Bounds on the lowest ²A₂″ and ⁴A₂″ levels of He₂H₃⁴⁺ (trigonal bipyramid, R = 1.5 bohr)

Three electrons move in the continuum around fixed nuclei: He(1) and He(2) are the poles of a trigonal bipyramid with every edge R, and H(1), H(2) and H(3) go round its equator, where R = 1.5. In atomic units Ĥ = h₁ + h₂ + h₃ + 1/r₁₂ + 1/r₁₃ + 1/r₂₃, with h = −∇²/2 − 2/r_He(1) − 2/r_He(2) − 1/r_H(1) − 1/r_H(2) − 1/r_H(3). Energies omit the nuclear repulsion, 3·1/1.5 + 6·2/1.5 + 4/2.449 ≈ 11.633. The point group is D3h, with He(1) at (0, 0, 1.22) and H(1) at (0.87, 0, 0) and the others placed by symmetry. In each of the sectors ²A₂″ (transforming like z) and ⁴A₂″, the levels are E₀ ≤ E₁ ≤ …, with each multiplet counted once. Enclose E₀.

Bounds are rounded outwards (lower ones and ρ down, upper ones up). Percentage gaps come from the printed numbers.

The simplest bound unites the centres. With the hydrogen-like g_A = −∇²/2 − 7/r_A, h = (2/7)g_He(1) + (2/7)g_He(2) + (1/7)g_H(1) + (1/7)g_H(2) + (1/7)g_H(3), so dropping the repulsion and filling each g's shells gives at least −55.125 for doublets (1s² 2s) and −36.75 for quartets (1s 2s 2p). The states of h below −1.21 are counted by the eigenvalues above 1 of its Birman–Schwinger kernel. Expanding that in 1925 Sturmians, with a bound on the rest, shows that eigenvalue number 28 is at most 0.974, so there are only 27: 6×a₁′ + 4×a₂″ + 5×e′ + 3×e″ + a₂′. Gaussian orbitals |i⟩ approximate those, and a₂″ + a₁′ + e′ + e″ more allow for correlation. Bounds on their residuals prove h ≥ Σ eᵢ|i⟩⟨i| − 1.21(1 − P), where P projects on all 33. These are the main ones used below, with their radius about the centre of charge, their mean inverse distance from each kind of centre (which shows where they sit) and their e:

orbital | √⟨r²⟩ | ⟨1/r_He(1)⟩ | ⟨1/r_H(1)⟩ | e
1a₁′ | 1.12 | 1.02 | 0.90 | −5.331
1a₂″ | 1.36 | 1.30 | 0.69 | −4.726
2a₁′ | 1.43 | 1.07 | 0.81 | −3.560
1e′ | 1.39 | 0.64 | 0.91 | −3.530
3a₁′ | 2.2 | 0.53 | 0.56 | −2.507
1e″ | 1.9 | 0.61 | 0.57 | −2.426
2a₂″ | 2.6 | 0.54 | 0.44 | −2.118
4a₁′ | 3.1 | 0.47 | 0.40 | −1.704
5a₁′ | 3.6 | 0.34 | 0.37 | −1.457

Without repulsion a configuration has its bare energy, the sum of its e. Bazley's projection restores part of the repulsion: by Cauchy–Schwarz, 1/r₁₂ is at least the operator that is (Q r₁₂ Q)⁻¹ on a set Q of orbital pairs and 0 elsewhere. One use of it is to split Ĥ into pairs, as half the sum of hᵢ + hⱼ + 2/rᵢⱼ. Each term is then above −9.033 (³A₂″) as a triplet and −9.242 (¹A₁′) as a singlet. That gives (3/4)(−9.033 − 9.242) ≥ −13.707 for doublets, which have on average 3/2 pairs of each kind, and (3/2)(−9.033) ≥ −13.550 for quartets, whose three pairs are all triplets. With the three projected repulsions kept together, a state with an electron outside P is only known to lie above the other two electrons' bound plus that electron's −1.21. That is a ceiling on the bounds, at −9.893 − 1.21 = −11.103 for doublets and −9.534 − 1.21 = −10.744 for quartets. With all pairs in Q, the sectors with the lowest bounds are:

sector | lowest configuration | bare | configurations | E₀ ≥
²A₂″ | (1a₁′)² 1a₂″ | −5.331 − 5.331 − 4.726 = −15.388 | 1098 | −13.327
²A₁′ | 1a₁′ (1a₂″)² | −5.331 − 4.726 − 4.726 = −14.783 | 1116 | −12.773
²E′ | (1a₁′)² 1e′ | −5.331 − 5.331 − 3.530 = −14.192 | 2014 | −12.200
²E″ | 1a₁′ 1a₂″ 1e′ | −5.331 − 4.726 − 3.530 = −13.587 | 1976 | −11.798
²A₂′ | 1a₁′ (1e′)² | −5.331 − 3.530 − 3.530 = −12.391 | 896 | ceiling
⁴A₂″ | 1a₁′ 1a₂″ 2a₁′ | −5.331 − 4.726 − 3.560 = −13.617 | 476 | −11.934
⁴E″ | 1a₁′ 1a₂″ 1e′ | −5.331 − 4.726 − 3.530 = −13.587 | 917 | −11.903
⁴E′ | 1a₁′ 1a₂″ 1e″ | −5.331 − 4.726 − 2.426 = −12.483 | 898 | −10.980
⁴A₁′ | 1a₁′ 1a₂″ 2a₂″ | −5.331 − 4.726 − 2.118 = −12.175 | 459 | −10.850
⁴A₂′ | 1a₁′ (1e′)² | −5.331 − 3.530 − 3.530 = −12.391 | 445 | ceiling

The next bare energies in ²A₂″ are 1a₁′ 1a₂″ 2a₁′ at −13.617, (1a₁′)² 2a₂″ at −12.780 and 1a₁′ 1a₂″ 3a₁′ at −12.564. The next bare energies in ⁴A₂″ are 1a₁′ 1a₂″ 3a₁′ at −12.564, 1a₁′ 1a₂″ 4a₁′ at −11.761 and 1a₁′ 1a₂″ 5a₁′ at −11.514. With Q limited to pairs of the lowest orbitals (30 s in all), the ceiling and the first two levels' bounds are:

orbitals | ²A₂″ ceiling | E₀ ≥ | E₁ ≥ | ⁴A₂″ ceiling | E₀ ≥ | E₁ ≥
2 | −11.158 | −13.479 | −13.131 | −10.780 | −13.131 | −12.078
3 | −11.152 | −13.427 | −12.061 | −10.761 | −12.059 | −12.030
5 | −11.138 | −13.413 | −12.059 | −10.761 | −12.059 | −12.030
8 | −11.123 | −13.386 | −12.032 | −10.755 | −12.020 | −11.250
13 | −11.119 | −13.368 | −11.729 | −10.751 | −12.002 | −11.246
19 | −11.118 | −13.360 | −11.666 | −10.750 | −11.969 | −11.160
27 | −11.114 | −13.350 | −11.661 | −10.748 | −11.961 | −11.148
29 | −11.105 | −13.335 | −11.612 | −10.745 | −11.938 | −11.138
33 | −11.103 | −13.327 | −11.608 | −10.744 | −11.934 | −11.135

For a normalized ψ of K symmetrized correlated Gaussians, λ = ⟨Ĥ⟩ is an upper bound and r = (Ĥ − λ)ψ is the residual. If λ < ρ ≤ E₁, then (Ĥ − E₀)(Ĥ − ρ) ≥ 0, which gives Temple's E₀ ≥ λ − ‖r‖²/(ρ − λ). Even with half its kinetic energy, h is certified to stay above −7.8. So with T the electrons' kinetic energy and any s > 0, Ĥ + c ≥ (T + s)/2 for c = 23.4 + s/2. Dividing the product by Ĥ + c discounts the residual's short wavelengths, and gives the weighted bound E₀ ≥ λ − μ(ρ + c)/(ρ − λ) for a certified μ ≥ 2⟨r|(T + s)⁻¹|r⟩. Both norms are rounded up far enough to cover the rounding of λ.

²A₂″ has ρ = −11.608, s = 5 and c = 25.9:

K | λ | ‖r‖² | μ | Temple's bound | weighted bound | seconds
1 | −12.751 | 11.6 | 0.645 | −22.9 | −20.817 | 0.1
2 | −12.995 | 9.75 | 0.310 | −20.03 | −16.190 | 0.3
4 | −13.126 | 8.49 | 0.180 | −18.72 | −14.821 | 0.7
8 | −13.184 | 6.84 | 0.0832 | −17.53 | −13.939 | 2.1
16 | −13.218 | 3.74 | 0.0298 | −15.55 | −13.483 | 7.1
32 | −13.2298 | 2.06 | 0.00948 | −14.50 | −13.3134 | 23
64 | −13.2333 | 1.35 | 0.00250 | −14.064 | −13.2553 | 100

In the last row ρ − λ = 1.6253, so the weighted bound subtracts 0.00250·14.292/1.6253 ≤ 0.0220.

⁴A₂″ has ρ = −11.135, s = 5 and c = 25.9:

K | λ | ‖r‖² | μ | Temple's bound | weighted bound | seconds
1 | −11.411 | 13.6 | 0.637 | −60.7 | −45.489 | 0.3
2 | −11.707 | 11.3 | 0.252 | −31.5 | −18.212 | 0.5
4 | −11.796 | 7.47 | 0.104 | −23.1 | −14.120 | 0.9
8 | −11.848 | 5.60 | 0.0476 | −19.71 | −12.834 | 2.8
16 | −11.870 | 3.87 | 0.0178 | −17.14 | −12.228 | 10
32 | −11.8774 | 2.15 | 0.00471 | −14.78 | −11.9711 | 28
64 | −11.8793 | 1.08 | 0.00123 | −13.34 | −11.9038 | 100

In the last row ρ − λ = 0.7443, so the weighted bound subtracts 0.00123·14.765/0.7443 ≤ 0.0245.

Here are the lower bounds together. In brackets is each one's gap to the best upper bound, relative to the ionization energy (the ion's ground energy, from a separate trial function, less this level's upper bound: −9.864 + 13.233 = 3.369 for ²A₂″) and the mean electron repulsion (1.680 for ⁴A₂″).

method | ²A₂″ | ⁴A₂″
united centres | −55.125 (1243%) | −36.75 (1480%)
bare | −15.388 (64%) | −13.617 (103%)
pairs | −13.707 (14%) | −13.550 (99%)
Bazley, 33 orbitals | −13.327 (2.8%) | −11.934 (3.3%)
Temple | −14.064 (25%) | −13.34 (87%)
weighted | −13.2553 (0.65%) | −11.9038 (1.5%)
E₀ ∈ | [−13.2553, −13.2333] | [−11.9038, −11.8793]

⁴A₂″ − ²A₂″ is in [1.3295, 1.3760], and the first row whose bound on ⁴A₂″ proves that order is "Bazley, 33 orbitals". Adding at least 11.632 for the centres puts ²A₂″ above −1.624, at least 3.223 above separated ground-state He + He⁺ + H⁺ + H⁺ + H⁺ (at most −(2 − 5/16)² − 2 ≤ −4.847, by a screened 1s² trial function). Adding at least 11.632 for the centres puts ⁴A₂″ above −0.272, at least 4.228 above separated ground-state He⁺ + He⁺ + H + H⁺ + H⁺ (−2 − 2 − 1/2 = −4.5). The lowest doublet is ²A₂″, as the same methods give ²A₁′ ≥ −12.773, ²E′ ≥ −12.200, ²E″ ≥ −11.798 and at least −11.103 in every other sector. With only ⁴E″ ≥ −11.903 from Bazley's projection, this does not prove ⁴A₂″ to be the lowest quartet. The last trial functions have these means, which are not bounds (Σ runs over the electrons or their pairs, and equivalent centres are averaged):

state | kinetic energy | r₁₂ | Σ1/rᵢⱼ | Σ1/r_He(1) | Σ1/r_H(1)
²A₂″ | 5.043 | 1.86 | 2.017 | 3.264 | 2.412
⁴A₂″ | 6.665 | 2.07 | 1.680 | 3.301 | 2.340